Building Bazley's bound for ¹A₁g, ³T₁u and ¹T₁u in H₆⁴⁺ (regular octahedron, R = 3 bohr)

Two electrons move in the continuum around fixed nuclei: H(1) and H(2) are the poles of a regular octahedron with every edge R, and H(3), H(4), H(5) and H(6) go round its equator, where R = 3. In atomic units Ĥ = h₁ + h₂ + 1/r₁₂, with h = −∇²/2 − 1/r_H(1) − 1/r_H(2) − 1/r_H(3) − 1/r_H(4) − 1/r_H(5) − 1/r_H(6). Energies omit the nuclear repulsion, 12·1/3 + 3·1/4.243 ≈ 4.707. The point group is Oh, with H(1) at (0, 2.12, 0) and the others placed by symmetry. In each of the sectors ¹A₁g (totally symmetric), ³T₁u (transforming like z) and ¹T₁u, the levels are E₀ ≤ E₁ ≤ …, with each multiplet counted once. Which configurations carry the lower bound on E₀?

Bounds are rounded outwards (lower ones down, upper ones up). Gaps and percentages come from the printed numbers.

The states of h below −0.91 are counted by the eigenvalues above 1 of its Birman–Schwinger kernel. Expanding that in 1224 Sturmians, with a bound on the rest, shows that eigenvalue number 24 is at most 0.96, so there are only 23: 3×a₁g + 3×t₁u + 2×eg + t₂g + t₂u + a₂u. Gaussian orbitals |i⟩ approximate those, and t₂g + t₁u more, marked °, allow for correlation. Bounds on their residuals prove h ≥ Σ eᵢ|i⟩⟨i| − 0.91(1 − P), where P projects on all 29. These are the main ones used below, with their radius about the centre of charge and their e:

orbital | √⟨r²⟩ | e
1a₁g | 1.92 | −2.4279
1t₁u | 2.31 | −2.0448
1eg | 2.55 | −1.7753
2a₁g | 2.97 | −1.4532
1t₂g | 3.0 | −1.3829
2t₁u | 3.5 | −1.1531
3t₁u | 3.8 | −1.1216
3a₁g | 4.7 | −0.9522
2t₂g° | 3.6 | −0.8294
4t₁u° | 3.6 | −0.6323

Without repulsion a configuration has its bare energy, the sum of its e. A state with an electron outside P is only known to lie above −2.4279 − 0.91 = −3.3379, a ceiling on every bound from these orbitals. Bazley's projection restores part of the repulsion: by Cauchy–Schwarz, 1/r₁₂ is at least the operator that is (Q r₁₂ Q)⁻¹ on a set Q of configurations and 0 elsewhere, so that replacement lowers every level. A bound is set either by an eigenvalue of the matrix inside Q or by something left outside. Q starts from the lowest configuration. Each later step adds the lowest one outside if that holds the bound down, and otherwise the one that gains most at that step. The first few give a certificate: with their bare energies D on a diagonal and a rounded matrix M ≥ Q r₁₂ Q, completing squares in D + M⁻¹ − x leaves as many negative ones as there are eigenvalues below x. That is done with the exact M⁻¹ and shown rounded, without terms under 0.0005, and rounding M and x can leave it a little below the table's row for the same configurations. The conclusions use each table's last row, and not these short certificates.

¹A₁g has 3·4/2 (a₁g⊗a₁g) + 4·5/2 (t₁u⊗t₁u) + 2·3/2 (eg⊗eg) + 2·3/2 (t₂g⊗t₂g) + 1·2/2 (t₂u⊗t₂u) + 1·2/2 (a₂u⊗a₂u) = 24 configurations. From above, 64 correlated Gaussians give −4.4120, which leaves 0.4438 to recover from bare (1a₁g)².

added to Q | its bare energy | bound set by | E₀ ≥ | recovered
(1a₁g)² | −2.4279 − 2.4279 = −4.8558 | Q's matrix | −4.4571 | 89.8%
(1t₁u)² | −2.0448 − 2.0448 = −4.0896 | Q's matrix | −4.4411 | 93.4%
1a₁g 2a₁g | −2.4279 − 1.4532 = −3.8811 | Q's matrix | −4.4294 | 96.1%
1t₁u 3t₁u | −2.0448 − 1.1216 = −3.1664 | Q's matrix | −4.4267 | 96.7%
(1eg)² | −1.7753 − 1.7753 = −3.5506 | Q's matrix | −4.4258 | 96.9%
(2a₁g)² | −1.4532 − 1.4532 = −2.9064 | Q's matrix | −4.4248 | 97.1%
1a₁g 3a₁g | −2.4279 − 0.9522 = −3.3801 | Q's matrix | −4.4239 | 97.3%
all 24 |  | Q's matrix | −4.4205 | 98.1%

For the first three, with x = −4.433:

rows of M | rows of M⁻¹, to four decimals | diagonal of D + M⁻¹ − x
2.52  −0.74  −0.64 | 0.4451  0.1006  0.0737 | 0.0223
−0.74  2.90  0.51 | 0.1006  0.3776  −0.0404 | 0.7210
−0.64  0.51  3.17 | 0.0737  −0.0404  0.3368 | 0.8887

The quadratic form is about 0.889(v₃ + 0.083v₁ − 0.046v₂)² + 0.719(v₂ + 0.145v₁)² + 0.0011v₁². Outside Q nothing is below (1eg)² at −3.5506, so E₀ ≥ −4.433, against the table's −4.4294.

³T₁u has 3·4 (a₁g⊗t₁u) + 4·2 (t₁u⊗eg) + 4·2 (t₁u⊗t₂g) + 2·1 (eg⊗t₂u) + 2·1 (t₂g⊗t₂u) + 2·1 (t₂g⊗a₂u) = 34 configurations. From above, 128 correlated Gaussians give −4.1391, which leaves 0.3336 to recover from bare 1a₁g 1t₁u.

added to Q | its bare energy | bound set by | E₀ ≥ | recovered
1a₁g 1t₁u | −2.4279 − 2.0448 = −4.4727 | Q's matrix | −4.1625 | 93.0%
1t₁u 2a₁g | −2.0448 − 1.4532 = −3.4980 | Q's matrix | −4.1554 | 95.1%
1t₁u 1eg | −2.0448 − 1.7753 = −3.8201 | Q's matrix | −4.1526 | 96.0%
1t₁u 1t₂g | −2.0448 − 1.3829 = −3.4277 | Q's matrix | −4.1499 | 96.8%
1a₁g 3t₁u | −2.4279 − 1.1216 = −3.5495 | Q's matrix | −4.1478 | 97.4%
1t₁u 3a₁g | −2.0448 − 0.9522 = −2.9970 | Q's matrix | −4.1471 | 97.6%
1t₁u 2t₂g° | −2.0448 − 0.8294 = −2.8742 | Q's matrix | −4.1464 | 97.8%
all 34 |  | Q's matrix | −4.1439 | 98.6%

For the first three, with x = −4.154:

rows of M | rows of M⁻¹, to four decimals | diagonal of D + M⁻¹ − x
3.23  −0.61  −0.45 | 0.3244  0.0527  0.0349 | 0.0057
−0.61  3.61  0.22 | 0.0527  0.2865  −0.0102 | 0.9425
−0.45  0.22  3.85 | 0.0349  −0.0102  0.2644 | 0.5983

The quadratic form is about 0.943(v₂ + 0.056v₁ − 0.011v₃)² + 0.598(v₃ + 0.059v₁)² + 0.0007v₁². Outside Q nothing is below 1a₁g 2t₁u at −3.5810, so E₀ ≥ −4.154, against the table's −4.1526.

¹T₁u has 3·4 (a₁g⊗t₁u) + 4·2 (t₁u⊗eg) + 4·2 (t₁u⊗t₂g) + 2·1 (eg⊗t₂u) + 2·1 (t₂g⊗t₂u) + 2·1 (t₂g⊗a₂u) = 34 configurations. From above, 128 correlated Gaussians give −4.0023, which leaves 0.4704 to recover from bare 1a₁g 1t₁u.

added to Q | its bare energy | bound set by | E₀ ≥ | recovered
1a₁g 1t₁u | −2.4279 − 2.0448 = −4.4727 | Q's matrix | −4.0496 | 89.9%
1t₁u 1eg | −2.0448 − 1.7753 = −3.8201 | Q's matrix | −4.0392 | 92.2%
1a₁g 3t₁u | −2.4279 − 1.1216 = −3.5495 | Q's matrix | −4.0325 | 93.6%
1t₁u 1t₂g | −2.0448 − 1.3829 = −3.4277 | Q's matrix | −4.0259 | 95.0%
1t₁u 2t₂g° | −2.0448 − 0.8294 = −2.8742 | Q's matrix | −4.0236 | 95.5%
1t₁u 2a₁g | −2.0448 − 1.4532 = −3.4980 | Q's matrix | −4.0224 | 95.7%
1a₁g 4t₁u° | −2.4279 − 0.6323 = −3.0602 | Q's matrix | −4.0218 | 95.9%
all 34 |  | Q's matrix | −4.0178 | 96.7%

For the first three, with x = −4.035:

rows of M | rows of M⁻¹, to four decimals | diagonal of D + M⁻¹ − x
2.37  −0.63  −0.49 | 0.4624  0.1140  0.0489 | 0.0247
−0.63  2.43  0.29 | 0.1140  0.4433  −0.0184 | 0.6582
−0.49  0.29  3.96 | 0.0489  −0.0184  0.2599 | 0.7454

The quadratic form is about 0.745(v₃ + 0.066v₁ − 0.025v₂)² + 0.658(v₂ + 0.175v₁)² + 0.0013v₁². Outside Q nothing is below 1a₁g 2t₁u at −3.5810, so E₀ ≥ −4.035, against the table's −4.0325.

Taking out of the full Q every configuration with an orbital of one symmetry lowers the bounds by:

orbitals | ¹A₁g | ³T₁u | ¹T₁u
a₁g | 0.4353 (to bare (1a₁g)²) | 0.3288 (to bare 1a₁g 1t₁u) | 0.4549 (to bare 1a₁g 1t₁u)
t₁u | 0.0194 | 0.3288 (to bare 1a₁g 1t₁u) | 0.4549 (to bare 1a₁g 1t₁u)
t₂g | 0.0015 | 0.0038 | 0.0110
eg | 0.0012 | 0.0041 | 0.0100
t₂u | 0.0001 | 0.0001 | 0.0004
a₂u | under 0.0001 | under 0.0001 | 0.0001

The full bounds took 22 s. In the vector that attains each (uncertified), the slack comes from the projected repulsion and from replacing h by e. Those two parts reach from the unrounded bound up to that vector's own true energy, and so need not add up to the gap to the Gaussians' upper bound. That gap is also given relative to the ionization energy (the ion's ground energy, from a separate trial function, less this level's upper bound: −2.428 + 4.412 = 1.984 for ¹A₁g, −2.428 + 4.139 = 1.711 for ³T₁u, −2.428 + 4.002 = 1.574 for ¹T₁u).

sector | leading weights | true − projected repulsion | ⟨h₁ + h₂⟩ − bare | gap
¹A₁g | (1a₁g)² 0.959, (1t₁u)² 0.028, 1a₁g 2a₁g 0.011 | 0.4124 − 0.4005 = 0.0119 | 0.0004 | 0.0085 (0.43%)
³T₁u | 1a₁g 1t₁u 0.988, 1t₁u 1eg 0.0049, 1t₁u 2a₁g 0.0037 | 0.3241 − 0.3186 = 0.0055 | 0.0004 | 0.0048 (0.28%)
¹T₁u | 1a₁g 1t₁u 0.952, 1t₁u 1eg 0.033, 1a₁g 3t₁u 0.0071 | 0.4417 − 0.4184 = 0.0233 | 0.0005 | 0.0155 (0.98%)